TE gap above band 6 of a hexagonal photonic crystal of round holes, with plane group p3

Light in the plane of an infinite crystal obeys −∇·(∇H/ε) = (2πν)² H, for the field perpendicular to the plane, where ν is 1 over the vacuum wavelength. The cell is spanned by two unit vectors 120° apart. With centres in fractional coordinates, ε = 1 in discs of radius 0.19 centred at (0.3, 0.1), (0.8, 0.7) and (0.9, 0.2); and ε = 16 elsewhere. Bound max ν₆(k) and min ν₇(k) over the Brillouin zone.

Bounds, including that on |k|, are rounded outwards (lower ones down, upper ones up). So are the percentages that bound gap/midgap, which come from the printed bounds on ν.

Wave vectors are listed in the reciprocal basis, so exp(2πi G·r) is periodic for integers G = (h, j), and |G|² = (4/3)[h² + hj + j²]. The discs fill f = 3×π×0.19²/(√3/2) ≈ 0.3929 of the cell. So 1/ε has mean 0.4308 and Fourier coefficients (15/16) × f F S, where F = 2J₁(x)/x at x = 2π|G| × radius, and S is the mean of exp(−2πi G·r) over the centres. These are the first few, with each entry calculated from unrounded values:

G | G² | x | F | S | coefficient
(1, 0) | 4/3 | 1.38 | 0.781 | 0.270 + 0.196i | 0.0775 + 0.0563i
(1, 1) | 4 | 2.39 | 0.438 | −0.333 − 0.392i | −0.0538 − 0.0632i
(2, 0) | 16/3 | 2.76 | 0.307 | −0.436 + 0.709i | −0.0494 + 0.0803i
(1, 2) | 28/3 | 3.65 | 0.042 | −0.333 − 0.634i | −0.0051 − 0.0097i
(2, 1) | 28/3 | 3.65 | 0.042 | 0.127 | 0.0019
(3, 0) | 12 | 4.14 | −0.056 | −0.103 + 0.317i | 0.0021 − 0.0066i
(2, 2) | 16 | 4.78 | −0.123 | 0.539 | −0.0245

Write [g] for a function's matrix in the kept plane waves. Ritz's method, with [1/ε], gives upper bounds. By Cauchy–Schwarz, multiplication by a positive g is at least the operator that is [1/g]⁻¹ on those waves and 0 on the rest. Apply that to g = 1/ε − 1/c, with a constant c > 16. The omitted waves then decouple and see ε = c. So replacing [1/ε] by 1/c + [1/g]⁻¹ gives lower bounds, so long as each omitted wave has |k + G|² ≥ cν².

Symmetry and time reversal leave 1/6 of the zone, a triangle with corners Γ = (0, 0), K′ = (2/3, −1/3) and K = (1/3, 1/3). There |k| ≤ 0.667, so c = (least omitted |G| − 0.667)²/0.63², rounded down, serves up to ν = 0.63. The usual inverse rule, [ε]⁻¹, is the limit c → ∞, which has no such guarantee. Where a coarse search puts the edges:

waves | next G² | c | ν₆ at M = (1/2, 0) | ν₇ at Γ | ν₇ by the inverse rule | time
19 | 28/3 | 14.3 | ≤ 0.774, no lower bound | ≤ 0.920, no lower bound | 0.560 | 4 ms
61 | 76/3 | 48 | [0.474, 0.568] | [0.549, 0.694] | 0.567 | 14 ms
199 | 76 | 163 | [0.481, 0.513] | [0.567, 0.634] | 0.570 | 0.1 s
595 | 676/3 | 518 | [0.483, 0.498] | [0.571, 0.608] | 0.572 | 2.5 s

With 595 waves, the symmetry points and corners have:

k | vacuum ν² | ν₆ | ν₇
Γ | 0, 4/3 (×6) | [0.434, 0.451] | [0.571, 0.608]
M = (1/2, 0) | 1/3 (×2), 1 (×2), 7/3 (×4) | [0.483, 0.498] | [0.574, 0.598]
K′ | 4/9 (×3), 16/9 (×3), 28/9 (×6) | [0.475, 0.492] | [0.595, 0.617]

The quadratic form is convex in k. So on a triangle, the top Ritz value in the centre's six lowest states is greatest at a corner, and bounds ν₆ from above. Five triangles give ν₆ ≤ 0.526:

corners | its ν there
Γ, (1/3, −1/6), (1/6, 1/6) | 0.455, 0.496, 0.496
(1/6, 1/6), (1/3, −1/6), (1/3, 1/12) | 0.491, 0.496, 0.499
(1/6, 1/6), (1/3, 1/12), K | 0.499, 0.498, 0.509
(1/3, −1/6), (1/2, 0), K | 0.512, 0.505, 0.526
(1/3, −1/6), K′, (1/2, 0) | 0.507, 0.505, 0.514

For ν₇, take the lower-bound form, replace it by its tangent in k at the centre, and add a large penalty, of rank six, on its own six lowest states there. The least eigenvalue is then at most ν₇², and concave in k, so it's least at a corner. Five triangles give ν₇ ≥ 0.559:

corners | its ν there
Γ, (1/3, −1/6), (1/6, 1/6) | 0.559, 0.572, 0.576
(1/6, 1/6), (1/3, −1/6), (1/3, 1/12) | 0.579, 0.572, 0.577
(1/6, 1/6), (1/3, 1/12), K | 0.573, 0.578, 0.578
(1/3, −1/6), (1/2, 0), K | 0.564, 0.568, 0.569
(1/3, −1/6), K′, (1/2, 0) | 0.571, 0.581, 0.564

Now bisect the worst cell repeatedly, each half keeping its parent's bound if that is better.

triangles | max ν₆ ≤ | min ν₇ ≥ | gap/midgap ≥ | time
1 + 1 | 0.571 | 0.517 | not proved | 1.6 s
5 + 5 | 0.526 | 0.559 | 6.0% | 9.5 s
20 + 20 | 0.502 | 0.570 | 12.6% | 39 s
80 + 20 | 0.498 | 0.570 | 13.4% | 60 s

So 0.498 < ν < 0.570 has no TE mode. Conversely ν₆ ≥ 0.483 at M = (1/2, 0) and ν₇ ≤ 0.598 there too, which encloses both edges and limits the ratio to 21.3%. Before rounding, the cutoff's uncertainty in those two levels makes up 92% of the enclosures' combined width. The Ritz states of ν₆ at M = (1/2, 0) and ν₇ at Γ hold 94% and 80% of their electric energy where ε = 16.

With 301 waves and other sizes:

radius | max ν₆ | min ν₇
0.16 | [0.446, 0.462] | [0.474, 0.513]
0.18 | [0.468, 0.489] | [0.534, 0.586]
0.2 | [0.497, 0.530] | [0.596, 0.631]
0.22 | [0.539, 0.611] | [0.645, 0.685]

Raising ε anywhere lowers every frequency, so 0.53 < ν < 0.534 stays free of TE modes even if each radius errs independently by up to 0.01.